A quantum dot of six unit cubes in two layers

Layer 1:
· · ·
A B C

Layer 2:
D E ·
· F ·

Layers are stacked along z, with x to the right and y up the page. Bound the lowest eigenvalue λ of the continuum −∇² in the union of A to F, with ψ = 0 on its surface. Which shared faces matter most to the lower bound?

Bounds are rounded outwards (lower ones down, upper ones up). Gaps and losses come from the printed bounds.

Enlarging the dot lowers λ, so the enclosing 3×2×2 box gives λ ≥ π²(1/9 + 1/4 + 1/4) ≥ 6.031. The ball of the same volume 6, with a radius just under 1.1273, lies lower too (Faber–Krahn), so λ ≥ π²/1.1273² ≥ 7.766. Along a wall-to-wall chord of length ℓ, the kinetic energy is at least π²/ℓ² per unit probability. Summed over the axis-parallel chords through a point, 1/ℓ² is 1/9 + 1/4 + 1 = 49/36 in B; 1/4 + 1/4 + 1 = 3/2 in E and F; 1/9 + 1 + 1 = 19/9 in A and C; 1/4 + 1 + 1 = 9/4 in D. So λ ≥ 49π²/36 ≥ 13.43.

A plane section, which costs at least its own lowest level (certified separately), can replace two of the chords. Each cube then pays for its section and for the chord normal to it.

normal | sections and their lower bounds | a cheapest cube | λ ≥
x | BEF 9.58; A, C, D 19.73 | B: 9.58 + π²/9 | 10.67
y | ABCF 8.10; DE 12.33 | F: 8.10 + π²/4 | 10.56
z | DEF 9.58; ABC 10.96 | F: 9.58 + π²/4 | 12.04

The inscribed 3×1×1 box ABC gives λ ≤ 19π²/9 ≤ 20.84. A better trial state mixes the normalized ground states of four boxes, each extended by zero: u₁ on ABC (3×1×1, level 20.84), u₂ on BF (1×1×2, level 22.21), u₃ on DE (2×1×1, level 22.21) and u₄ on EF (1×2×1, level 22.21). Where they overlap, (∫uᵢuⱼ, ∫∇uᵢ·∇uⱼ) is (0.429, 5.78) for u₁u₂; (0.360, 5.34) for u₂u₄ and u₃u₄. These are rounded to the safe side, and ψ = 10u₁ + 9u₂ + 2u₃ + 5u₄ has ∫ψ² ≥ 326.82 and ∫|∇ψ|² ≤ 6154.9, so λ ≤ 18.84.

Hersch's method gives each shared face its own number p, and adds p∫ψ² over that face to the energy on one side and −p∫ψ² on the other, which changes nothing in total. Each cube then separates into intervals with these Robin coefficients at their ends (∞ at walls), and λ is at least the lowest cube's level. The table gives each interval's two coefficients and its ground state, with rounded constants and coordinates measured within the cube, and adds up the exact levels, each rounded down.

cube | x ends: ground state | y | z | level ≥
A | (∞, −2): sinh(1.92x) | (∞, ∞): sin(πy) | (∞, ∞): sin(πz) | −3.67 + 9.86 + 9.86 = 16.05
B | (2, 2): cos(1.72x − 0.86) | (∞, ∞): sin(πy) | (∞, 0.2): sin(1.69z) | 2.96 + 9.86 + 2.85 = 15.67
C | (−2, ∞): sinh(1.92(1−x)) | (∞, ∞): sin(πy) | (∞, ∞): sin(πz) | −3.67 + 9.86 + 9.86 = 16.05
D | (∞, −2): sinh(1.92x) | (∞, ∞): sin(πy) | (∞, ∞): sin(πz) | −3.67 + 9.86 + 9.86 = 16.05
E | (2, ∞): sin(2.29(1−x)) | (−0.8, ∞): sin(0.759(1−y)) | (∞, ∞): sin(πz) | 5.23 + 0.57 + 9.86 = 15.66
F | (∞, ∞): sin(πx) | (∞, 0.8): sin(1.96y) | (−0.2, ∞): sin(1.43(1−z)) | 9.86 + 3.83 + 2.05 = 15.74

Hence λ ≥ 15.66, set by E, which beats the planes' 12.04. Subdividing tightens this. Each row below uses the optimal p on its grid for the lower bound, and Rayleigh–Ritz with piecewise triquadratic functions for the upper one. Graded parts grow as 1:3:5 from both ends.

parts per side | numbers p | functions | lower | upper | gap/upper | time
1 | 5 | 11 | 15.75 | 17.73 | 11% | 10 ms
2 equal | 92 | 207 | 16.17 | 17.44 | 7.3% | 30 ms
4 equal | 944 | 2303 | 16.71 | 17.28 | 3.3% | 0.2 s
4 graded | 944 | 2303 | 16.86 | 17.25 | 2.3% | 0.2 s
6 graded | 3420 | 8591 | 17.02 | 17.22 | 1.2% | 1.2 s

The undivided cubes give 15.75 with optimal p. Here one face at a time is held at p = 0, a plain Neumann cut, and the others are re-optimized.

face | size of its best p | λ ≥ | loss
A–B or B–C | 2.07 | 14.87 | 0.88
D–E | 2.07 | 15.02 | 0.73
E–F | 0.80 | 15.14 | 0.61
B–F | 0.20 | 15.44 | 0.31